Bounds on BHe₂⁷⁺ (isosceles triangle with apex angle 120°, R = 1.5 bohr) carried over from other molecules

Two electrons move in the continuum around fixed nuclei: He(1) and He(2) are each a distance R from B, at an angle of 120°, where R = 1.5. In atomic units Ĥ = h₁ + h₂ + 1/r₁₂, with h = −∇²/2 − 2/r_He(1) − 5/r_B − 2/r_He(2). Energies omit the nuclear repulsion, 2·10/1.5 + 4/2.598 ≈ 14.873. The point group is C2v, with He(1) at (0, 1.30, −0.42), B at (0, 0, 0.33) and He(2) at (0, −1.30, −0.42). How well do certified results for other charges and sizes bound the energy E of its lowest singlet and triplet, with no new integral?

Bounds are rounded outwards (lower ones down, upper ones up), with L/κ and its weighted sum rounded down. Percentages come from the printed numbers.

Let another molecule have the certified lower bound L, and fit on some of these centres when enlarged κ times. Scaling gives κT − ΣZ/r + 1/r₁₂ ≥ L/κ with its charges Z, where T is the kinetic energy. Averaging over equivalent placings shares those charges out. From a library of solved molecules of comparable charge and size, a linear program picks some, with weights w that use no more repulsion than Ĥ has (Σw ≤ 1), and leave a share t = 1 − Σwκ ≥ 0 of T. If charges totalling z are missing once w is rounded down, they and tT are bounded like a hydrogenic atom, which costs z²/t for singlets and 5z²/(8t) for triplets. Then E is at least Σ wL/κ less that cost. Each row names a molecule, its charges and the centres that it is put on, and κ is the first two centres' distance here over that in the molecule (rounded up if irrational). The linear program is run with molecules of up to two and then three centres, and a run is left out if it closes under a tenth of the remaining gap to the direct upper bound below.

singlets of diatomics | L | κ | Z at He(1) | Z at B | L/κ | w
BBe⁷⁺ (5, 4) on B, He(1) | −27.413 | 1.5/1.5 = 1 | 2 | 5 | −27.413 | 1
weighted sum |  | 1 | 2 | 5 | −27.4130 | 1

No charge is missing, so E ≥ −27.4130. From above, the library's best singlet trial function for this shape, that of BeH₂⁴⁺ (1, 4, 1) on He(1), B, He(2), with κ = 0.75, has T ≤ 13.650, 1/r₁₂ ≤ 2.190 and Σ1/r ≥ 1.001 at He(1)/He(2) and 7.373 at B, so E ≤ 13.650/0.75² + (2.190 − 4·1.001 − 5·7.373)/0.75 ≤ −27.305.

triplets of diatomics | L | κ | Z at He(1) | Z at B | L/κ | w
BBe⁷⁺ (5, 4) on B, He(1) | −25.865 | 1.5/1.5 = 1 | 2 | 5 | −25.865 | 1
weighted sum |  | 1 | 2 | 5 | −25.8650 | 1

No charge is missing, so E ≥ −25.8650.

triplets of up to three centres | L | κ | Z at He(1) | Z at B | L/κ | w
CH₂⁶⁺ (1, 6, 1) on He(1), B, He(2) | −24.260 | 1.5/1.5 = 1 | 1 | 6 | −24.260 | 0.4
BeHeH⁵⁺ (2, 4, 1) on He(1), B, He(2) | −13.358 | 1.5/2 = 0.75 | 1.5 | 4 | −17.811 | 0.4
B₃¹³⁺ (5, 5, 5) on He(1), B, He(2) | −42.277 | 1.5/1 = 1.5 | 5 | 5 | −28.185 | 0.2
weighted sum |  | 1 | 2 | 5 | −22.4654 | 1

No charge is missing, so E ≥ −22.4654. From above, the library's best triplet trial function for this shape, that of LiH₂³⁺ (1, 3, 1) on He(1), B, He(2), with κ = 0.6, has T ≤ 5.314, 1/r₁₂ ≤ 0.486 and Σ1/r ≥ 1.019 at He(1)/He(2) and 3.551 at B, so E ≤ 5.314/0.6² + (0.486 − 4·1.019 − 5·3.551)/0.6 ≤ −20.813.

Solving this system directly shows the losses. In brackets is each bound's distance from the direct upper bound, relative to the ionization energy (the ion's ground energy, from a separate trial function, less this level's upper bound: −15.170 + 27.373 = 12.203 for ¹A₁, −15.170 + 20.862 = 5.692 for ³A₁):

spin | direct enclosure | direct, without electron repulsion | carried lower bounds | carried upper bound
singlet | [−27.3737823, −27.3737681] | −30.358 (24%) | −27.4130 (0.32%) | −27.305 (0.56%)
triplet | [−20.863203, −20.862875] | −21.746 (16%) | −25.8650 (88%), −22.4654 (28%) | −20.813 (0.88%)

The carried bounds alone put the triplet at least 4.8396 above the singlet.